Model of an ion on its second red and first blue sidebands: bounds on ⟨a†a⟩

A doublet (σz = ±1, σ₊ = σ₋† = |↑⟩⟨↓|) couples to an untruncated oscillator a. In units of a's quantum,
H = a†a + 0.25σz + 0.6(a²σ₊ + a†²σ₋) + 0.4(a†σ₊ + aσ₋).
Enclose ⟨a†a⟩ in the lowest of the states that H connects to |0,↑⟩ (no quanta).

Bounds are rounded outwards (lower ones down, upper ones up), and pivots are rounded down. Widths come from the printed numbers.

aσ₋ annihilates |0,↑⟩, and a†²σ₋ and a†σ₊ alternately generate |0,↑⟩, |2,↓⟩, |3,↑⟩, |5,↓⟩, |6,↑⟩, …. In this chain d(n) = ⟨n|H|n⟩ and β(n) = ⟨n−1|H|n⟩², counting sites from 0.
|3j,↑⟩: d(2j) = 3j + 0.25, β(2j) = 0.16(3j).
|3j+2,↓⟩: d(2j+1) = (3j+2) − 0.25 = 3j + 1.75, β(2j+1) = 0.36(3j+2)(3j+1).
Thus d = 0.25, 1.75, 3.25, 4.75, 6.25, 7.75, 9.25, 10.75, … and β = 0, 0.72, 0.48, 7.2, 0.96, 20.16, 1.44, 39.6, ….

The lowest state is a trial state for H + εa†a, whose lowest level therefore obeys E(ε) ≤ E(0) + ε⟨a†a⟩. So E(0) is needed from above, and E(±ε) from below. The state ψ = (100, −51, 19, −11, 3, −2) has Σψ² = 13096 and Σdψ² = 2500 + 4551.75 + 1173.25 + 574.75 + 56.25 + 31 = 8887, and the links subtract 2(5100√0.72 + 969√0.48 + 209√7.2 + 33√0.96 + 6√20.16) ≥ 11237.8, so ⟨H⟩ ≤ (8887 − 11237.8)/13096 ≤ −0.1795. Its own value of a†a, (5202 + 1083 + 605 + 54 + 32)/13096 ≈ 0.533, is no bound.

For ε = 0.05, d(2j) = 3.15j + 0.25 and d(2j+1) = 3.15j + 1.85. For any weight q > 0, a link can lower the energy by at most qψ(n)² + (β/q)ψ(n−1)², by a completed square. So H ≥ diag R, with R(n) = d(n) − q(n) − β(n+1)/q(n+1) and q(0) = 0. The weights q(2j) = 0.4(3j) and q(2j+1) = 0.8(3j+2) give
R(2j) = 3.15j + 0.25 − 0.4(3j) − 0.45(3j+1) = 0.6j − 0.2,
R(2j+1) = 3.15j + 1.85 − 0.8(3j+2) − 0.4 = 0.75j − 0.15.
Beyond site 5, R(n) ≥ R(6) = 1.6 ≥ x = −0.1555, so there the pivots of H − x, eliminated inwards by p(n) = d(n) − x − β(n+1)/p(n+1), are at least q(n). From q(6) = 3.6, rounding down:
p(5): 8.3055 − 1.44/3.6 → 7.9055
p(4): 6.7055 − 20.16/7.9055 → 4.1553
p(3): 5.1555 − 0.96/4.1553 → 4.9244
p(2): 3.5555 − 7.2/4.9244 → 2.0933
p(1): 2.0055 − 0.48/2.0933 → 1.7761
p(0): 0.4055 − 0.72/1.7761 → 0.0001
All are positive, so E(0.05) ≥ −0.1555.

For ε = −0.05, d(2j) = 2.85j + 0.25 and d(2j+1) = 2.85j + 1.65. The same q gives R(2j) = 0.3j − 0.2 and R(2j+1) = 0.45j − 0.35. Beyond site 5, R(n) ≥ R(6) = 0.7 ≥ x = −0.2081, and from q(6) = 3.6:
p(5): 7.5581 − 1.44/3.6 → 7.1581
p(4): 6.1581 − 20.16/7.1581 → 3.3417
p(3): 4.7081 − 0.96/3.3417 → 4.4208
p(2): 3.3081 − 7.2/4.4208 → 1.6794
p(1): 1.8581 − 0.48/1.6794 → 1.5722
p(0): 0.4581 − 0.72/1.5722 → 0.0001
So E(−0.05) ≥ −0.2081.

Hence ⟨a†a⟩ ≥ (−0.1555 + 0.1795)/0.05 = 0.48 and ⟨a†a⟩ ≤ (−0.1795 + 0.2081)/0.05 = 0.572. With more digits in the energies, and ⟨a†a⟩ ≈ 0.521 as the scale:
last site kept | ε | lower | upper | width/⟨a†a⟩
2 | ±0.1 | 0.15 | 0.89 | 1.4
2 | ±0.01 | −2.52 | 3.55 | 12
2 | ±0.001 | −29.8 | 30.8 | 116
5 | ±0.1 | 0.45 | 0.63 | 0.35
5 | ±0.01 | 0.506 | 0.538 | 0.061
5 | ±0.001 | 0.44 | 0.60 | 0.31
11 | ±0.1 | 0.45 | 0.63 | 0.35
11 | ±0.01 | 0.513 | 0.530 | 0.033
11 | ±0.001 | 0.5206 | 0.5223 | 0.0033

The curvature −E″(0) ≈ 1.6 adds about 1.6|ε| to the width at small ε, while errors in the energies are divided by |ε|. From the row with last site 11 and ε = ±0.001, 0.5206 ≤ ⟨a†a⟩ ≤ 0.5223.